The vorticity at which a superconducting disc nucleates in a non-uniform field

The linearized Ginzburg–Landau operator H = (−i∇ − A)² acts on the continuum disc r < 1, with ∂ψ/∂r = −½ψ at r = 1. The field is B = 4 − 8r², so A_φ = 2r − 2r³. Which angular factor e^(imφ) has the lowest level E, and what is E?

Bounds are rounded outwards (lower ones down, upper ones up). Gaps come from the printed numbers.

The enclosed flux is Φ = 2r² − 2r⁴ quanta, and sector m has the potential (m − Φ)²/r². Since 0 ≤ Φ ≤ 0.5, any m < 0 or m > 1 has a higher potential everywhere than the nearer of those two, and can't be lowest. Put x = r² and write the radial function as r^|m| f(x). For f > 0 obeying the boundary conditions, a sector's lowest level lies within the range of Hf/f (Barta). When its numerator and denominator are expanded in x^j(1 − x)^(n − j), with n the larger degree, Hf/f is a weighted mean of the ratios of their coefficients. Numerical solutions suggest separating the sectors at 2.5.

m = 0: Hf = −4x f″ − 4f′ + (4x − 8x² + 4x³)f, with f′(1) = −(1/4)f(1).
  f = 5 − x, f′ = −1,
  Hf/f = (4 + 20x − 44x² + 28x³ − 4x⁴)/(5 − x).
The ratios are 4/5 ≈ 0.80, 36/19 ≈ 1.89, 40/27 ≈ 1.48, 16/17 ≈ 0.94, 4/4 ≈ 1.00, all below 2.5.

m = 1: Hf = −4x f″ − 8f′ − (4 − 8x + 8x² − 4x³)f, with f′(1) = −(3/4)f(1).
  f = 9 − 8x + 4x² − x³, f′ = −8 + 8x − 3x²,
  Hf/f = (28 + 8x − 104x² + 136x³ − 72x⁴ + 24x⁵ − 4x⁶)/(9 − 8x + 4x² − x³).
The ratios are 28/9 ≈ 3.11, 176/46 ≈ 3.83, 356/99 ≈ 3.60, 360/115 ≈ 3.13, 212/76 ≈ 2.79, 80/27 ≈ 2.96, 16/4 ≈ 4.00, all above 2.5.

So the ground state has m = 0. Polynomials fitted to flatten Hf/f about the numerical energies, checked exactly, for it and for m = 1, which lies about 2.11 higher:
degree | E ≥ | E ≤ | m = 1 level ≥ | ≤ | E's gap/splitting | seconds
3 | 1.07 | 1.37 | 3.04 | 3.59 | 0.14 | 0.01
4 | 1.222 | 1.241 | 3.292 | 3.383 | 0.0090 | 0.01
6 | 1.23185 | 1.23248 | 3.3380 | 3.3395 | 3.0e-4 | 0.01
8 | 1.2321701 | 1.2321741 | 3.338765 | 3.338785 | 1.9e-6 | 0.03

The candidate sectors' lowest levels are about 1.232 (m = 0) and 3.339 (m = 1).

The lowest sector as B is scaled:
factor | m | lower | upper
0.3 | 0 | 0.9163 | 0.9164
0.55 | 0 | 0.9902 | 0.9903
0.85 | 0 | 1.1360 | 1.1361
1 | 0 | 1.2321 | 1.2322
1.1 | 0 | 1.3048 | 1.3049